Two electrons and a fixed charge of 1.2, lowest ³Pᵉ state: a lower bound from the local energy, built term by term

Electrons 1 and 2 move around a fixed nucleus of charge 1.2. Their distances from it are a and b, and from each other u, and ∇ acts on the coordinates of both. E is the lowest level with orbital angular momentum 1 and even parity. In atomic units
  H = −∇²/2 + V, with V = −6/(5a) − 6/(5b) + 1/u.
A large variational calculation gives E ≈ −0.201721 (computed), and the continuum for this symmetry starts at −0.18 (the symmetry rules out s orbitals). The task is to prove a lower bound without a basis set.

The configurations are |a − b| ≤ u ≤ a + b. The cosines of the triangle's angles at 1, 2 and the nucleus are c₁ = (a² + u² − b²)/(2au), c₂ = (b² + u² − a²)/(2bu) and c = (a² + b² − u²)/(2ab). The Cartesian coordinates x₁, y₁, x₂, y₂ are measured from the nucleus. The lowest state with angular momentum 0 about the z axis is unique and has no nodes beyond those that its symmetry forces, so it is χ times a function of a, b and u that is symmetric in a and b, where χ = x₁y₂ − y₁x₂. As ∇²χ = 0, ∇²(χf) = χΔf, where Δf = ∇²f + 2∇χ·∇f/χ. Then
  |∇a|² = 1, |∇b|² = 1, |∇u|² = 2, ∇a·∇b = 0, ∇a·∇u = c₁, ∇b·∇u = c₂, Δa = 4/a, Δb = 4/b, Δu = 8/u.

The local energy of φ = χ exp(−S) is
  W = Hφ/φ = V + ΔS/2 − |∇S|²/2.
For any state ψ of this form, integration by parts gives ⟨ψ|H − W|ψ⟩ = ∫|∇ψ − ψ∇φ/φ|²/2 ≥ 0, so E ≥ inf W (Barta's inequality). Here S must be finite inside the region. It may have cusps, but no kink across a surface, which would add a delta function to W. W is concave in the coefficients of S, so optimizing them is a convex problem with one constraint for each configuration, and only a few constraints are active. Adding a multiple of f to S changes W at the rate Δf/2 − ∇S·∇f. It can raise the best bound by at most its coefficient times the sum of these rates, weighted by the active constraints' Lagrange multipliers. Limits are for ε → 0⁺. Where W diverges, the constraint is that its leading coefficient is not negative, and the rates are those of that coefficient. The rates use the printed coefficients. Multipliers and optimized values are only computed. The multipliers add up to 1, apart from those where W diverges, and negligible ones are left out. “Proved” means that W ≥ the bound, with its denominators cleared, was verified rigorously for all configurations by Bernstein subdivision. Proved bounds are rounded down, and the gaps and their percentages come from the bounds and E as printed.

Start with S = α(a + b) + βu, for which
  W = 2(5α − 3)/(5a) + 2(5α − 3)/(5b) + (4β + 1)/u − α² − β² − αβc₁ − αβc₂.
With β = 0 and α = 0.6, E ≥ −0.36 is proved, which leaves a gap of 0.16 to the computed E.
At the optimum, the active constraints are:
  (1) a = 1/ε + 5, b = 5, u = 1/ε (electron 1 far away, in line on the same side of the nucleus): W → −α² − β² + 2α/5 − 6/25, multiplier 1
  (2) a = 5 + ε, b = ε, u = 5 (electron 2 at the nucleus, in line on the same side of the nucleus): εW → 2α − 6/5, multiplier 0.4
Constraint (1) lies on a = 1/ε + b, u = 1/ε, where
  W → 2(5α − 3)/(5b) − (α + β)²/2 − (α − β)²/2.

Each new term comes from a scan of simple ones, with constants sized from the variational wave function. Every candidate in turn is added, with all the coefficients roughly optimized, and one is picked by how much of the gap it closes, with a penalty for a long Δf. The other candidates shown are sampled afterwards, favouring those that gain, but leaving out any that beat it or nearly tie. Pairs of the candidates shown are tried too, though some may be skipped. A pair is kept only if it looks clearly better than those tried that include the term picked and have no tiny coefficient. The search also tries dropping a term that it added earlier, or changing any constant in it. These tries are reported only when they are adopted.

Round 1. About 120 candidates are tried for a term γf, including these:
  f = a²/(20 + a) + b²/(20 + b), Δf = 10/(20 + a) − 8a/(20 + a)² + 2a²/(20 + a)³ + 10/(20 + b) − 8b/(20 + b)² + 2b²/(20 + b)³.
  f = ln(3 + u), Δf = 8/(u(3 + u)) − 2/(3 + u)².
  f = ln(10 + u), Δf = 8/(u(10 + u)) − 2/(10 + u)².
  f = ab/(a + b + u), Δf = (a³ − 3a²b + 3a²u − 3ab² + b³ + 3b²u)/(abu(a + b + u)).
The rates are left out, because not all their weighted sums are reliable.
With all the coefficients optimized again:
  f | best γ | bound
  a²/(20 + a) + b²/(20 + b) | −0.52 | −0.241
  ln(3 + u) | no gain (meaning under about 1% of what is left to gain)
  ln(10 + u) | no gain
  ab/(a + b + u) | 0.33 | −0.274
Keep a²/(20 + a) + b²/(20 + b), so that S = α(a + b) + βu + γ(a²/(20 + a) + b²/(20 + b)).
With γ = −0.5, β = −0.03 and α = 0.7, E ≥ −0.243 is proved, which leaves a gap of 0.041.
At the optimum, the active constraints are:
  (1) a = 4.6, b = 4.3, u = 8.9 (in line on opposite sides of the nucleus): multiplier 0.53
  (2) a = 19.3, b = 2.3, u = 17 (in line on the same side of the nucleus): multiplier 0.47
Constraint (2) lies on a = b + ℓ, u = ℓ for some ℓ, where
  W = 2(5α − 3)/(5b) + (4β + 1)/ℓ + 5γ/(20 + b) − 4γb/(20 + b)² + γb²/(20 + b)³ + 5γ/(20 + b + ℓ) − 4γ(b + ℓ)/(20 + b + ℓ)² + γ(b + ℓ)²/(20 + b + ℓ)³ + 2(5α − 3)/(5(b + ℓ)) − (α + β + 2γ(b + ℓ)/(20 + b + ℓ) − γ(b + ℓ)²/(20 + b + ℓ)²)²/2 − (α − β + 2γb/(20 + b) − γb²/(20 + b)²)²/2.

Round 2. About 120 candidates are tried for a term δf, including these:
  f = ln(100 + a² + b² + u²), Δf = 4(1000 + 9a² + 9b² + 6u²)/(100 + a² + b² + u²)².
  f = ab/(30 + a + b)², Δf = 4a/(b(30 + a + b)²) + 4b/(a(30 + a + b)²) − 12a/(30 + a + b)³ − 12b/(30 + a + b)³ + 12ab/(30 + a + b)⁴.
  f = (a − b)²/(3 + u), Δf = 8(a − b)/(a(3 + u)) − 8(a − b)/(b(3 + u)) + 4/(3 + u) − 8(a − b)²/(u(3 + u)²) + 4(a − b)(c₂ − c₁)/(3 + u)² + 4(a − b)²/(3 + u)³.
One more from the sample is left out, because its weighted sum of rates is unreliable.
With all the coefficients optimized again:
  f | rates at (1), (2) | weighted sum | best δ | bound
  ln(100 + a² + b² + u²) | −0.047, 0.017 | −0.017 | −0.95 | −0.231
  ab/(30 + a + b)² | −0.00050, 0.0012 | 0.00030 | 6.7 | −0.239
  (a − b)²/(3 + u) | 0.17, −1.1 | −0.43 | −0.073 | −0.220
Keep (a − b)²/(3 + u), so that S = α(a + b) + βu + γ(a²/(20 + a) + b²/(20 + b)) + δ(a − b)²/(3 + u).
With δ = −0.07, γ = −0.3, β = −0.08 and α = 0.6, E ≥ −0.2212 is proved, which leaves a gap of 0.019.
At the optimum, the active constraints are:
  (1) a = 19.9, b = 3.9, u = 17.6 (49° apart as seen from the nucleus): multiplier 0.5
  (2) a = 3.75, b = 3.75, u = 7.5 (in line on opposite sides of the nucleus): multiplier 0.5
  (3) a = ε + ε², b = ε², u = ε (both at the nucleus, in line on the same side of the nucleus): ε²W → 2α − 6/5, multiplier 0.024
Constraint (2) lies on a = 0.5u, b = 0.5u, where
  W = (40α + 20β − 19)/(5u) + 10γ/(20 + 0.5u) − 4γu/(20 + 0.5u)² + γu²/(2(20 + 0.5u)³) + 2δ/(3 + u) − (α + β + γu/(20 + 0.5u) − 0.25γu²/(20 + 0.5u)²)².

Round 3. About 120 candidates are tried for a term ηf, including these:
  f = (b − u)³/(5 + a)² + (a − u)³/(5 + b)².
  f = au/(a + u) + bu/(b + u).
  f = 1/(30 + a + b), Δf = −4/(a(30 + a + b)²) − 4/(b(30 + a + b)²) + 4/(30 + a + b)³.
  f = b²/(a + u) + a²/(b + u), Δf = 10/(a + u) − 4b²/(a(a + u)²) − 8b²/(u(a + u)²) − 4bc₂/(a + u)² + 2b²(3 + 2c₁)/(a + u)³ + 10/(b + u) − 4a²/(b(b + u)²) − 8a²/(u(b + u)²) − 4ac₁/(b + u)² + 2a²(3 + 2c₂)/(b + u)³.
  f = (a − u)²/(50 + a + u)³ + (b − u)²/(50 + b + u)³.
  f = ln(500 + a² + b² + u²), Δf = 4(5000 + 9a² + 9b² + 6u²)/(500 + a² + b² + u²)².
  f = ab/(5 + a + b)², Δf = 4a/(b(5 + a + b)²) + 4b/(a(5 + a + b)²) − 12a/(5 + a + b)³ − 12b/(5 + a + b)³ + 12ab/(5 + a + b)⁴.
With all the coefficients optimized again:
  f | rates at (1), (2), (3) | weighted sum | best η | bound
  (b − u)³/(5 + a)² + (a − u)³/(5 + b)² | −0.72, 0.41, 0 | −0.16 | −0.012 | −0.2191
  au/(a + u) + bu/(b + u) | −0.048, −0.024, 2 | 0.012 | no gain
  1/(30 + a + b) | 0.00010, −0.00011, −0.0022 | −0.000058 | −190 | −0.2150
  b²/(a + u) + a²/(b + u) | −0.40, 0.34, −2 | −0.078 | −0.027 | −0.2195
  (a − u)²/(50 + a + u)³ + (b − u)²/(50 + b + u)³ | 0.000039, −0.000020, 0 | 0.0000095 | 110 | −0.2193
  ln(500 + a² + b² + u²) | 0.0064, −0.00058, 0 | 0.0029 | 0.95 | −0.2185
  ab/(5 + a + b)² | −0.0033, −0.0023, 0 | −0.0028 | −2.5 | −0.2155
Keep 1/(30 + a + b), so that S = α(a + b) + βu + γ(a²/(20 + a) + b²/(20 + b)) + δ(a − b)²/(3 + u) + η/(30 + a + b).
With η = −200, δ = −0.11, γ = 0, β = −0.087 and α = 0.381, E ≥ −0.2153 is proved, which leaves a gap of 0.014.
At the optimum, the active constraints are:
  (1) a = 11.1, b = 3.5, u = 10.9 (78° apart as seen from the nucleus): multiplier 0.72
  (2) a = 3.9, b = 3.9, u = 6.9 (124° apart as seen from the nucleus): multiplier 0.28
  (3) a = ε + ε², b = ε², u = ε (both at the nucleus, in line on the same side of the nucleus): ε²W → 2α − η/450 − 6/5, multiplier 0.024
  (4) a = 1/ε + ε, b = ε, u = 1/ε (electron 2 at the nucleus, electron 1 far away, in line on the same side of the nucleus): εW → 2α − 4δ − 6/5, multiplier 0.011
Constraint (2) lies on a = b, where
  W = −β²(4b² − u²)/(4b²) + 4(5α − 3)/(5b) + (4β + 1)/u + 10γ/(20 + b) − 8γb/(20 + b)² + 2γb²/(20 + b)³ + 2δ/(3 + u) − 4η/(b(30 + 2b)²) + 2η/(30 + 2b)³ − (α + 0.5βu/b + 2γb/(20 + b) − γb²/(20 + b)² − η/(30 + 2b)²)².

Round 4. The term a²/(20 + a) + b²/(20 + b) now adds little, as the others alone can reach −0.2150.
Drop it, so that S = α(a + b) + βu + δ(a − b)²/(3 + u) + η/(30 + a + b).
With η = −200, δ = −0.11, β = −0.086 and α = 0.381, E ≥ −0.2152 is proved, which leaves a gap of 0.013.
At the optimum, the active constraints are:
  (1) a = 11.2, b = 3.6, u = 11 (78° apart as seen from the nucleus): multiplier 0.72
  (2) a = 3.9, b = 3.9, u = 6.9 (124° apart as seen from the nucleus): multiplier 0.28
  (3) a = ε + ε², b = ε², u = ε (both at the nucleus, in line on the same side of the nucleus): ε²W → 2α − η/450 − 6/5, multiplier 0.026
  (4) a = 1/ε + ε, b = ε, u = 1/ε (electron 2 at the nucleus, electron 1 far away, in line on the same side of the nucleus): εW → 2α − 4δ − 6/5, multiplier 0.013

Round 5. About 120 candidates are tried for a term γf, including these:
  f = ln(300 + u²), Δf = 20/(300 + u²) − 8u²/(300 + u²)².
  f = (b − u)²/(5 + a) + (a − u)²/(5 + b).
  f = u²/(30 + a + b)², Δf = 20/(30 + a + b)² − 8u²/(a(30 + a + b)³) − 8u²/(b(30 + a + b)³) − 8u(c₁ + c₂)/(30 + a + b)³ + 12u²/(30 + a + b)⁴.
  f = (a − u)²/(5 + a + u)² + (b − u)²/(5 + b + u)².
  f = (a − u)²/(20 + a + u)² + (b − u)²/(20 + b + u)².
  f = ab/(5 + a + b), Δf = 4a/(b(5 + a + b)) + 4b/(a(5 + a + b)) − 6a/(5 + a + b)² − 6b/(5 + a + b)² + 4ab/(5 + a + b)³.
  f = ln(3 + u).
With all the coefficients optimized again:
  f | rates at (1), (2), (3), (4) | weighted sum | best γ | bound
  ln(300 + u²) | 0.0054, −0.0026, 0, 0 | 0.0032 | 1.3 | −0.2119
  (b − u)²/(5 + a) + (a − u)²/(5 + b) | 0.37, −0.17, 0, −4 | 0.17 | 0.0039 | −0.2145
  u²/(30 + a + b)² | 0.0018, −0.0012, 0, 0 | 0.00096 | 2.7 | −0.2133
  (a − u)²/(5 + a + u)² + (b − u)²/(5 + b + u)² | 0.012, −0.0026, 0, 0 | 0.0079 | 0.47 | −0.2130
  (a − u)²/(20 + a + u)² + (b − u)²/(20 + b + u)² | 0.0038, −0.00082, 0, 0 | 0.0025 | 0.92 | −0.2135
  ab/(5 + a + b) | −0.056, −0.0043, 0, 2 | −0.016 | −0.036 | −0.2147
  ln(3 + u) | −0.00053, −0.027, 0, 0 | −0.0079 | −0.097 | −0.2144
Keep ln(300 + u²), so that S = α(a + b) + βu + δ(a − b)²/(3 + u) + η/(30 + a + b) + γ ln(300 + u²).
With γ = 1.3, η = −210, δ = −0.117, β = −0.153 and α = 0.367, E ≥ −0.2121 is proved, which leaves a gap of 0.010.
At the optimum, the active constraints are:
  (1) a = 14.01, b = 3.51, u = 14.42 (90° apart as seen from the nucleus): multiplier 0.74
  (2) a = 3.7, b = 3.6, u = 5.1 (89° apart as seen from the nucleus): multiplier 0.26
  (3) a = ε + ε², b = ε², u = ε (both at the nucleus, in line on the same side of the nucleus): ε²W → 2α − η/450 − 6/5, multiplier 0.017
  (4) a = 1/ε + ε, b = ε, u = 1/ε (electron 2 at the nucleus, electron 1 far away, in line on the same side of the nucleus): εW → 2α − 4δ − 6/5, multiplier 0.016

Round 6. About 110 candidates are tried for a term ζf, including these:
  f = ab/(5 + a + b)².
  f = (a − u)²/(5 + a + u)² + (b − u)²/(5 + b + u)².
  f = ln(50 + a²) + ln(50 + b²), Δf = 10/(50 + a²) − 4a²/(50 + a²)² + 10/(50 + b²) − 4b²/(50 + b²)².
  f = au/(a + b + u) + bu/(a + b + u), Δf = 2(4a²b − a²u + 4ab² − 4abu + 2au² − b²u + 2bu²)/(abu(a + b + u)).
  f = ln(100 + a² + b² + u²).
With all the coefficients optimized again:
  f | rates at (1), (2), (3), (4) | weighted sum | best ζ | bound
  ab/(5 + a + b)² | −0.0021, −0.0022, 0, 0 | −0.0021 | −2.2 | −0.2097
  (a − u)²/(5 + a + u)² + (b − u)²/(5 + b + u)² | 0.0058, 0.018, 0, 0 | 0.0090 | 0.30 | −0.2103
  ln(50 + a²) + ln(50 + b²) | −0.011, 0.043, 0, 0 | 0.0030 | no gain
  au/(a + b + u) + bu/(a + b + u) | −0.077, 0.11, 0.5, 0.5 | −0.012 | −0.012 | −0.2118
  ln(100 + a² + b² + u²) | −0.0136, 0.0444, 0, 0 | 0.0015 | no gain
Keep ab/(5 + a + b)², so that S = α(a + b) + βu + δ(a − b)²/(3 + u) + η/(30 + a + b) + γ ln(300 + u²) + ζab/(5 + a + b)².
With ζ = −2, γ = 0.9, η = −223, δ = −0.13, β = −0.138 and α = 0.371, E ≥ −0.2098 is proved, which leaves a gap of 0.0081.
At the optimum, the active constraints are:
  (1) a = 8.84, b = 3.14, u = 9.38 (90° apart as seen from the nucleus): multiplier 0.74
  (2) a = 15.8, b = 1.8, u = 17.6 (in line on opposite sides of the nucleus): multiplier 0.1
  (3) a = 4.1, b = 3.6, u = 5.6 (93° apart as seen from the nucleus): multiplier 0.09
  (4) a = 2/ε, b = 1/ε, u = 1/ε (both far away, in line on the same side of the nucleus): W → −α² − β² − 2βδ − δ², multiplier 0.07

Round 7. About 110 candidates are tried for a term κf, including these:
  f = au/(a + u) + bu/(b + u).
  f = (a − b)²/(30 + u), Δf = 8(a − b)/(a(30 + u)) − 8(a − b)/(b(30 + u)) + 4/(30 + u) − 8(a − b)²/(u(30 + u)²) + 4(a − b)(c₂ − c₁)/(30 + u)² + 4(a − b)²/(30 + u)³.
  f = (a − b)²/(30 + u)², Δf = 8(a − b)/(a(30 + u)²) − 8(a − b)/(b(30 + u)²) + 4/(30 + u)² − 16(a − b)²/(u(30 + u)³) + 8(a − b)(c₂ − c₁)/(30 + u)³ + 12(a − b)²/(30 + u)⁴.
  f = (a − b)²/(30 + a + b)³, Δf = 8(a − b)/(a(30 + a + b)³) − 8(a − b)/(b(30 + a + b)³) + 4/(30 + a + b)³ − 12(a − b)²/(a(30 + a + b)⁴) − 12(a − b)²/(b(30 + a + b)⁴) + 24(a − b)²/(30 + a + b)⁵.
  f = ln(3 + u).
  f = ln(100 + (a − b)²), Δf = 8(a − b)/(a(100 + (a − b)²)) − 8(a − b)/(b(100 + (a − b)²)) + 4/(100 + (a − b)²) − 8(a − b)²/(100 + (a − b)²)².
  f = a²/(50 + a + b + u) + b²/(50 + a + b + u).
With all the coefficients optimized again:
  f | rates at (1), (2), (3), (4) | weighted sum | best κ | bound
  au/(a + u) + bu/(b + u) | −0.035, 0.22, 0.057, 0.20 | 0.015 | no gain
  (a − b)²/(30 + u) | −0.0021, −0.31, 0.055, 0.54 | 0.010 | no gain
  (a − b)²/(30 + u)² | −0.00012, −0.0051, 0.0015, 0 | −0.00046 | −2.7 | −0.2087
  (a − b)²/(30 + a + b)³ | 0.0000041, −0.00020, 0.000037, 0 | −0.000014 | −57 | −0.2092
  ln(3 + u) | −0.0057, −0.032, 0.0088, 0 | −0.0066 | −0.12 | −0.2092
  ln(100 + (a − b)²) | −0.0069, −0.067, 0.020, 0 | −0.010 | −0.21 | −0.2082
  a²/(50 + a + b + u) + b²/(50 + a + b + u) | 0.0062, −0.0057, 0.045, −0.36 | −0.017 | no gain
Keep ln(100 + (a − b)²), so that S = α(a + b) + βu + δ(a − b)²/(3 + u) + η/(30 + a + b) + γ ln(300 + u²) + ζab/(5 + a + b)² + κ ln(100 + (a − b)²).
With κ = −0.2, ζ = −2, γ = 0.9, η = −205, δ = −0.112, β = −0.131 and α = 0.386, E ≥ −0.2085 is proved, which leaves a gap of 0.0068.

In all, S = 0.386(a + b) − 0.131u − 0.112(a − b)²/(3 + u) − 205/(30 + a + b) + 0.9 ln(300 + u²) − 2ab/(5 + a + b)² − 0.2 ln(100 + (a − b)²)
gives E ≥ −0.2085. The gap is 4.3% of the first one, and 31% of the binding energy. Optimized, all the terms give −0.2082, and leaving out one that was added earlier would give:
  without (a − b)²/(3 + u): −0.360
  without 1/(30 + a + b): −0.360
  without ln(300 + u²): −0.2114
  without ab/(5 + a + b)²: −0.2117